A bulk donor with Rashba coupling

In effective atomic units, H = ½p² + 0.2(σ_xp_y − σ_yp_x) − 1/r, with Pauli matrices σ. Enclose E, the lowest level with J_z = L_z + σ_z/2 = 5/2 and odd parity in z, in the 3D continuum.

Bounds are rounded outwards (lower ones down, upper ones up). Gaps and percentages come from the printed numbers.

Without the attraction, H₀ has the lowest band ½p² − √((0.2p_y)² + (0.2p_x)²). Its minimum is at |p| = 0.2, where the energy is E₀ = −0.2²/2 = −0.02.

Absorbing the coupling into a matrix gauge field costs at most (0.04 + 0.04)/2, so the diamagnetic inequality in z > 0 gives E ≥ −0.125 − 0.04 = −0.165. Giving 0.275p² to the attraction puts its lowest level in this sector, n = 4, at −0.03125/0.55. Then the band of H₀ − 0.275p² starts at −0.2²/0.9 = −2/45. Together, E ≥ −0.10127. From above, the trial function r³ e^(−λr) with nℓ, m, spin = 4f, 2, ↑ has ⟨H⟩ = 0.5λ² − 0.25λ, and λ = 0.25 gives E ≤ −0.03125.

To prove E ≥ ε, show that H − ε has no negative eigenvalue. For a share t of the kinetic energy, write H − ε = [t(p² + λ²)/2 − 1/r] + W. The bracket is diagonal in the Sturmians, which are Coulomb functions with the common exponent λ and ⟨1/r⟩ = 1. Its entries are tλn − 1, with n = radial nodes + ℓ + 1, so only the first few are negative. If W ≥ 0, then W ≥ WP(PWP)⁻¹PW for any projector P (Aronszajn), and with P on a few Sturmians that leaves a finite matrix. For one function φ, with w = ⟨s, Wφ⟩ on each Sturmian s, the determinant changes sign, so that one negative eigenvalue is lifted, if ⟨φ, Wφ⟩ + Σw²/(tλn − 1) < 0. Sturmians left out of a table have w = 0.

Take t = 0.551, λ = 0.4 and ε = −0.09. Then the band of H₀ − 0.2755p² starts at −0.2²/0.898 = −20/449. That is at least ε + tλ²/2 = −0.04592, so W ≥ 0. For the single Sturmian φ with nℓ, m, spin = 4f, 2, ↑,
  Wφ = [0.7184/r + 0.01 + 0.2(σ_xp_y − σ_yp_x)]φ.
The table has each operator's element between s and φ at λ = 1. By scaling, w is their sum with the weights 0.01/0.4 = 0.025 and 0.2, plus 0.7184 for s = φ.
s (nℓ, m, spin) | overlap | σ_xp_y − σ_yp_x | w | tλn − 1 | w²/(tλn − 1)
4f, 2, ↑ | 4 | 0 | 0.8184 | −0.1184 | −5.657
5f, 2, ↑ | −√2 | 0 | −0.03536 | 0.102 | 0.01226
5g, 3, ↓ | 0 | −2√3 | −0.6928 | 0.102 | 4.706
The last column and ⟨φ, Wφ⟩ = 0.8184 add up to −0.12 < 0. That lifts the bracket's only negative entry, so E ≥ −0.09.

Now P takes all Sturmians with n ≤ N. The upper bound is Rayleigh–Ritz's in the same shells, with its own λ, and both are checked in interval arithmetic.
N | functions | λ | t | lower | upper | gap/binding | seconds, given λ
4 | 1 | 0.4 | 0.55 | −0.091 | −0.031 | 1.1 | 0.007
5 | 3 | 0.4 | 0.5 | −0.0801 | −0.0728 | 0.13 | 0.008
6 | 6 | 0.4 | 0.48 | −0.07711 | −0.0749 | 0.039 | 0.008
8 | 15 | 0.4 | 0.475 | −0.076174 | −0.076108 | 0.0012 | 0.01
10 | 28 | 0.4 | 0.475 | −0.07615064 | −0.07614924 | 2.5e-5 | 0.01
13 | 55 | 0.4 | 0.47 | −0.0761501990 | −0.0761501965 | 4.5e-8 | 0.01
λ and t are only roughly tuned in each row, so a row can do worse than an earlier bound. The binding energy obeys 0.0561501965 ≤ E₀ − E ≤ 0.0561501990, and relative gaps use its lower end. The earlier lower bounds fall short of the best upper one by 158% (diamagnetic inequality), 45% (shared kinetic energy) and 25% (one-function projection).

Perturbation theory from −1/32 adds −0.12 (ℓ = 4) at second order. Its total, −0.1513, is below the best lower bound by 134% of the binding energy.

Keeping only the lowest angular momenta, at N = 10 and the same λ, with t searched afresh:
max ℓ | its weight in ψ at N = 13 (uncertified) | lower | upper
3 | 0.5147 | −0.090 | −0.031
4 | 0.4179 | −0.0801 | −0.0734
5 | 0.0479 | −0.07699 | −0.0751
6 | 0.0175 | −0.07627 | −0.07603
7 | 0.0017 | −0.076169 | −0.076119

The best Ritz function's moments (uncertified), with the first trial's in brackets, are ⟨1/r⟩ ≈ 0.0866 (0.0625), ⟨r⟩ ≈ 12.8 (18.0), ⟨σ_xp_y − σ_yp_x⟩ ≈ −0.328 (0) and ⟨σ_z⟩ ≈ 0.128 (1.00).

Other levels, bounded the same way:
sector | level | lower | upper | level − E ≥ | ≤
J_z = 1/2, even in z | 1 | −0.538587 | −0.538566 | −0.462437 | −0.462415
J_z = 3/2, even in z | 1 | −0.181822 | −0.181821 | −0.105672 | −0.105670
J_z = 5/2, even in z | 1 | −0.112192 | −0.112191 | −0.036042 | −0.036040

Varying a factor on the coupling:
factor | E₀ | binding at least | at most
0.3 | −0.0018 | 0.036959 | 0.036960
0.7 | −0.0098 | 0.048172 | 0.048173
1 | −0.02 | 0.056150 | 0.056151
1.4 | −0.0392 | 0.065951 | 0.065952